Lower bounds from spin-reflection positivity for a C₁₂H₁₀ hydrocarbon with one square and one hexagon in the Hubbard model

The molecule is C₁₂H₁₀, with the SMILES C=CC=C1C(=C)c2ccccc21. Its 12 carbons, numbered in that order, have one π orbital each, and the 13 bonds are 1–2–3–4–5–6, 7–8–9–10–11–12, 4–12, 5–7 and 7–12. The Hamiltonian is H = −t Σ hᵢⱼ + U Σ nᵢ↑nᵢ↓, where hᵢⱼ = Σσ (c†ᵢσ cⱼσ + h.c.) hops along a bond. Here t = 1 and U = 3, so energies are in units of t.

E(M) is the lowest energy of this finite lattice model with 12 π electrons and Sᶻ = M, that is, with total spin at least M. We certify these energies and the spin gap.

Bounds are rounded outwards (lower ones down, upper ones up), unless marked ≈. Differences and percentages come from the printed numbers, and errors marked < are rounded up.

Atoms 1, 3, 5, 8, 10 and 12 form one sublattice, against six in the other, and we start from half the difference, M = 0. Exchange particles and holes for the down spins, with a sign on one sublattice. A state becomes a 924×924 matrix W, indexed by the occupations a of six up electrons and b of six down holes. H acts as L(W) = TW + WT + D∘W, where T is the spinless hopping, ∘ multiplies entries, and D(a, b) = 18 − 3a·b. The cross term is minus a Gram matrix.

Replacing a Hermitian W by |W| can't raise that term and changes no other, so some lowest state has W₀ ⪰ 0 (Lieb). If W ≻ 0 and L(W) ⪰ eW, then E(0) tr(W₀W) = tr(W₀L(W)) ≥ e tr(W₀W). This matrix form of Barta's bound needs only 924×924 factorizations for 853,776 amplitudes. The Hückel levels are ±2.4984, ±1.6965, ±1.4142, ±1.1092, ±0.6689 and ±0.4497. W = 1 has L(W) = 2T, so the lowest six give e ≈ 2×(−7.8369) = −15.6738. The best determinant found gives −7.41964 and a converged Lanczos vector −8.73080. Errors below are measured from the latter, as shares of the correlation energy between the two, 1.31116.

The matrix exp(−βT) is a projected spin-density-wave state, and multiplying its entries by exp(−gD), a Gutzwiller factor, keeps it positive. With tr W² = 1 and δ = 10⁻⁷ added to the diagonal, the largest e and the Rayleigh quotient bracket E(0) (a dash is below −100):

β | g = 0 | g = 0.05 | g = 0.1 | g = 0.2 | g = 0.3
0.3 | [−11.0, −5.9] | [−11.5, −5.4] | [−11.9, −4.9] | [−12.6, −3.9] | [−13.3, −3.0]
0.5 | [−13.5, −7.3] | [−10.0, −7.1] | [−10.5, −6.7] | [−11.4, −5.7] | [−12.2, −4.6]
0.7 | [−49, −7.73] | [−14.7, −7.82] | [−9.56, −7.6] | [−10.5, −6.9] | [−11.4, −5.8]
1.5 | [–, −7.2] | [−51, −7.97] | [−22, −8.40] | [−10.5, −8.47] | [−10.6, −7.74]
3 | [–, −6.7] | [−69, −7.6] | [−35, −8.17] | [−22, −8.54] | [−17.5, −8.06]
10 | [–, −6.6] | [–, −7.5] | [–, −8.08] | [–, −8.48] | [–, −8.04]

The best lower bound here, at β = 0.7 and g = 0.1, errs by 63%, and the best upper bound, at β = 3 and g = 0.2, by 15%. The latter state's own lower bound is worse than that of W = 1. Lanczos vectors grown from W = 1 needn't be positive, so δ is tuned for their lower bounds.

steps | least eigenvalue of W | δ | E(0) ≥ | error | E(0) ≤ | error
4 | −0.03 | 0.1 | −11.89 | 241% | −6.962 | 135%
8 | −0.01 | 0.1 | −10.40 | 127% | −8.433 | 23%
12 | −0.004 | 0.1 | −11.85 | 238% | −8.709 | 1.7%
16 | −4×10⁻⁴ | 0.003 | −10.22 | 114% | −8.72980 | 0.076%
24 | −3×10⁻⁶ | 10⁻⁴ | −8.93 | 15% | −8.73079 | 0.00076%
32 | −8×10⁻⁸ | 10⁻⁵ | −8.747 | 1.2% | −8.73080 | <0.0008%

After 80 Lanczos steps, W's eigenvalues begin 0.781, 0.317, 0.248, 0.215 and 0.179. With δ = 10⁻⁹ it proves −8.73081 ≤ E(0) ≤ −8.73080, in 12 s. Other sectors go the same way.

M | size of W | free electrons | E(M) ≥ | E(M) ≤ | E(M) − E(M − 1)
0 | 924 | −15.6738 | −8.7309 | −8.7308 | –
1 | 792 | −14.7744 | −8.2331 | −8.2330 | [0.4977, 0.4979]
2 | 495 | −13.4366 | −7.4530 | −7.4528 | [0.7800, 0.7803]
3 | 220 | −11.2182 | −6.1837 | −6.1835 | [1.2691, 1.2695]
4 | 66 | −8.3898 | −4.6135 | −4.6134 | [1.5700, 1.5703]
5 | 12 | −4.9968 | −2.8440 | −2.8439 | [1.7694, 1.7696]
6 | 1 | 0.0000 | 0.0000 | 0.0000 | [2.8439, 2.8440]

So the ground state is a singlet, and the lowest state of higher spin is 0.4977 to 0.4979 above it, against 0.8994 for free electrons.